Exact dimer ground states of a spin-(½, ½, 1, 1) chain with two dimers per cell

Each cell n ∈ ℤ has spins aₙ, bₙ, cₙ and dₙ of lengths ½, ½, 1 and 1 (ħ = 1), in that order. With Tₙ = aₙ + bₙ and Uₙ = cₙ + dₙ,

H = D + λV, D = Σₙ [0.5 Tₙ² + 0.5 Uₙ²], V = Σₙ [dₙ·Tₙ₊₁ + aₙ₊₁·Tₙ + aₙ₊₁·Uₙ].

Singlets on these dimers have energy 0. Bracket the range −λ₋ ≤ λ ≤ λ₊ in which no state is lower.

Bounds are rounded outwards (lower ones down, upper ones up), but values after ≈ are rounded to the nearest. Percentages come from the printed bounds.

If C is a spin, or a sum of spins, outside a dimer of total spin T, and has length at most ℓ, then −r T²/2 ≤ C·T ≤ ℓ T²/2, with r = 1 for ℓ = ½ and ℓ + 1 otherwise, the triplet being the worst case. H ≥ 0 as long as each dimer's term in D pays for its terms in λV.

For λ > 0, the terms of V, grouped by dimer, obey (dₙ₋₁ + aₙ₊₁)·Tₙ ≥ −(5/2) Tₙ²/2 and aₙ₊₁·Uₙ ≥ −Uₙ²/2, so λ₊ ≥ 2/5. H is also the sum of the translates of

0.225 T₁² + 0.275 T₂² + 0.5 U₁² + λ[d₁·T₂ + a₂·T₁ + a₂·U₁],

which on a₁…b₂ first turns negative at |λ| = 0.5809 for total spin 0, 0.5575 for 1, 0.7789 for 2 and 1.5846 for 3 (and no sooner for any other), so λ₊ ≥ 0.557.

Any state with ⟨λV⟩ < 0 wins once |λ| > ⟨D⟩/|⟨V⟩|. Trial states that gained little or nothing are left out. As a product state that repeats every two cells, couple b₁ with a₂ to a singlet, so that ⟨b₁·a₂⟩ = −3/4; couple c₁ + b₂ (spin 3/2) with d₁ to total spin ½, pointing down, so that ⟨c₁·d₁⟩ = −5/3, ⟨d₁·b₂⟩ = −5/6, ⟨cᶻ₁⟩ = −5/9, ⟨bᶻ₂⟩ = −5/18 and ⟨dᶻ₁⟩ = 1/3; likewise c₂ + a₃ with d₂, pointing up. Per cell this has ⟨D⟩ = 13/12 and ⟨V⟩ = −229/162, so λ₊ ≤ 351/458 ≈ 0.7664. The best state of a finite run, with singlets elsewhere, gives λ₊ ≤ 0.6465 on c₁…b₃ (total spin 1). Matrix-product states of bond dimension χ give λ₊ ≤ 1.0376/1.7328 ≤ 0.5988 (χ = 8) and 0.9061/1.5254 ≤ 0.5941 (χ = 16). The shares printed above for a₁…b₂ are rounded, so its optimized bound below is higher. Sharing each term among its copies in a cluster, equally or optimally, gives these lower bounds on λ₊:

best cluster tried of each length | equal shares | optimized | short of 0.5941 by | time
a₁…b₂ | 0.534 | 0.558 | 6.1% | 0.03 s
a₁…c₂ | 0.534 | 0.558 | 6.1% | 0.03 s
c₁…b₃ | 0.512 | 0.564 | 5.1% | 0.1 s
a₁…a₃ | 0.358 | 0.567 | 4.6% | 0.4 s
a₁…b₃ | 0.492 | 0.577 | 2.9% | 3 s

So 0.577 ≤ λ₊ ≤ 0.5941. The lower bound comes from the row a₁…b₃, and the upper from the state with χ = 16, by separate certificates that are not printed.

For λ < 0, the terms of −V, grouped by dimer, obey −(dₙ₋₁ + aₙ₊₁)·Tₙ ≥ −(3/2) Tₙ²/2 and −aₙ₊₁·Uₙ ≥ −(1/2) Uₙ²/2, so λ₋ ≥ 2/3. H is also the sum of the translates of

0.225 T₁² + 0.275 T₂² + 0.5 U₁² + λ[d₁·T₂ + a₂·T₁ + a₂·U₁],

which on a₁…b₂ first turns negative at |λ| = 0.9063 for total spin 1, 0.9046 for 2, 1.1609 for 3 and 1.6000 for 4 (and no sooner for any other), so λ₋ ≥ 0.904.

As a product state that repeats every cell, couple d₁ + b₂ (spin 3/2) with c₁ to total spin ½, pointing up, so that ⟨c₁·d₁⟩ = −5/3, ⟨c₁·b₂⟩ = −5/6, ⟨dᶻ₁⟩ = 5/9, ⟨bᶻ₂⟩ = 5/18 and ⟨cᶻ₁⟩ = −1/3; point a₁ up. Per cell this has ⟨D⟩ = 11/9 and ⟨V⟩ = 23/18, so λ₋ ≤ 22/23 ≈ 0.9565. Matrix-product states give λ₋ ≤ 1.2470/1.3455 ≤ 0.9268 (χ = 4) and 1.2071/1.3169 ≤ 0.9167 (χ = 8). Clusters give these lower bounds on λ₋:

best cluster tried of each length | equal shares | optimized | short of 0.9167 by | time
a₁…b₂ | 0.852 | 0.904 | 1.4% | 0.03 s
c₁…a₃ | 0.818 | 0.9140 | 0.29% | 0.07 s
c₁…b₃ | 0.787 | 0.9140 | 0.29% | 0.2 s
b₁…b₃ | 0.787 | 0.9140 | 0.29% | 0.6 s
b₁…c₃ | 0.787 | 0.9140 | 0.29% | 5 s

So 0.914 ≤ λ₋ ≤ 0.9167. The lower bound comes from the row c₁…a₃, and the upper from the state with χ = 8, by separate certificates that are not printed.